An exciton in a square quantum well

An electron and a hole with m_h/m_e = 4 lie between hard walls at z = 0 and 1. With p their relative momentum in the plane and r their distance, H = ½p² − 0.4∂²/∂z_e² − 0.1∂²/∂z_h² − 1/r, in effective atomic units. In the continuum, enclose E, the second level with L_z = 0 that is even about the midplane, measured from ½π².

Bounds are rounded outwards (lower ones down, upper ones up), with the costs Δ rounded down, and θ and the lowest K up. Percentages come from the printed bounds, and the one after “at most” is rounded up.

With ρ the distance in the plane, 1/r ≤ 1/ρ gives the two-dimensional level n = 3/2, E ≥ −2/9.

Subband n is sin(nπz). The next six pairs of electron and hole subbands of even parity, (1, 3), (2, 2), (1, 5), (2, 4), (3, 1) and (3, 3), cost 8/5, 3, 24/5, 27/5, 32/5 and 8 times ½π² more than the lowest, or at least Δ = 7.89, 14.8, 23.6, 26.6, 31.5 and 39.4. Hydrogen's ground state gives ⟨1/r⟩ ≤ √(2⟨K⟩) for the whole kinetic energy K. The ratio of that bound to K's excess over the threshold falls as K grows. So in the higher subbands it is greatest at their lowest K, about 12.9, where it's √25.8/7.89 ≤ θ = 0.65. So 0.35Δ is left after the attraction. Let V(ρ) be the elements of 1/r from the lowest subband, with V₁ the diagonal one. Keeping that subband alone, the planar well of depth V₁ bounds E from above. Completing a square with each higher subband's remaining cost gives the deeper well W = V₁ + ΣV²/(0.35Δ), which bounds it from below. The table shows three of the V. Its W sums five, unrounded, and charges the rest of the variance to the sixth Δ.
ρ | 1/ρ | V₁ | V to (1, 3) | V to (2, 2) | V to (1, 5) | variance of 1/r | W | 0.98/ρ + 0.007
0.04 | 25.0 | 8.02 | −1.7 | 3.2 | −0.034 | 41 | 13.1 | 24.5
0.07 | 14.3 | 6.40 | −1.2 | 2.2 | −0.033 | 14 | 8.47 | 14.0
0.1 | 10.0 | 5.41 | −0.87 | 1.6 | −0.032 | 6.7 | 6.45 | 9.81
0.3 | 3.33 | 2.73 | −0.22 | 0.39 | −0.018 | 0.28 | 2.79 | 3.27
0.5 | 2.00 | 1.82 | −0.082 | 0.14 | −0.0097 | 0.036 | 1.82 | 1.97
0.9 | 1.11 | 1.07 | −0.020 | 0.035 | −0.0031 | 0.0021 | 1.07 | 1.10
2 | 0.500 | 0.496 | −0.0022 | 0.0038 | −4.0e-4 | 2.5e-5 | 0.496 | 0.497
3 | 0.333 | 0.332 | −6.9e-4 | 0.0012 | −1.2e-4 | 2.4e-6 | 0.332 | 0.334
6 | 0.167 | 0.167 | −8.7e-5 | 1.5e-4 | −1.6e-5 | 3.8e-8 | 0.167 | 0.170
10 | 0.100 | 0.100 | −1.9e-5 | 3.2e-5 | −3.5e-6 | 1.8e-9 | 0.100 | 0.105
The last column is proved to exceed W, so E ≥ −0.007 − 0.98²/(2·1.5²) ≥ −0.221. The mean squared separation along z is 1·(1/6 − 1/π²) ≈ 0.0653, so far out V₁ ≈ 1/ρ − 0.0327/ρ³.

Fine staircases put V₁'s level between −0.17734 and −0.17692, so E ≤ −0.17692. All the V² add up to the variance of 1/r in the lowest subband, so W's sum can stop after a few terms, with the remainder charged to the next Δ:
terms | next Δ | lower | gap/binding | seconds
0 | 7.89 | −0.20729 | 17% | 0.6
1 | 14.8 | −0.19220 | 8.6% | 0.6
2 | 23.6 | −0.18824 | 6.4% | 0.7
3 | 26.6 | −0.18753 | 6.0% | 0.8
5 | 39.4 | −0.18594 | 5.1% | 0.7
So one subband misses at most 5.1% of the binding energy, which is taken at the upper bound. The staircases' own error is 4.7% of the last gap.

The one-subband state has ⟨ρ⟩ ≈ 4.35 and ⟨V₁⟩ ≈ 0.329, and ⟨V²⟩/Δ is 0.0045/7.89 ≈ 5.7e-4 for (1, 3), 0.016/14.8 ≈ 0.0011 for (2, 2), 9.1e-6/23.6 ≈ 3.9e-7 for (1, 5), 0.0017/26.6 ≈ 6.4e-5 for (2, 4) and 0.0045/31.5 ≈ 1.4e-4 for (3, 1) (uncertified).

Scaling the width, with each E measured from its own subband:
width | θ | lower | upper | gap/binding
0.3 | 0.2 | −0.201335 | −0.200677 | 0.33%
0.6 | 0.39 | −0.19072 | −0.18842 | 1.2%
0.8 | 0.52 | −0.18674 | −0.18220 | 2.5%
1 | 0.65 | −0.18594 | −0.17692 | 5.1%
1.2 | over 0.75 | not tried | – | –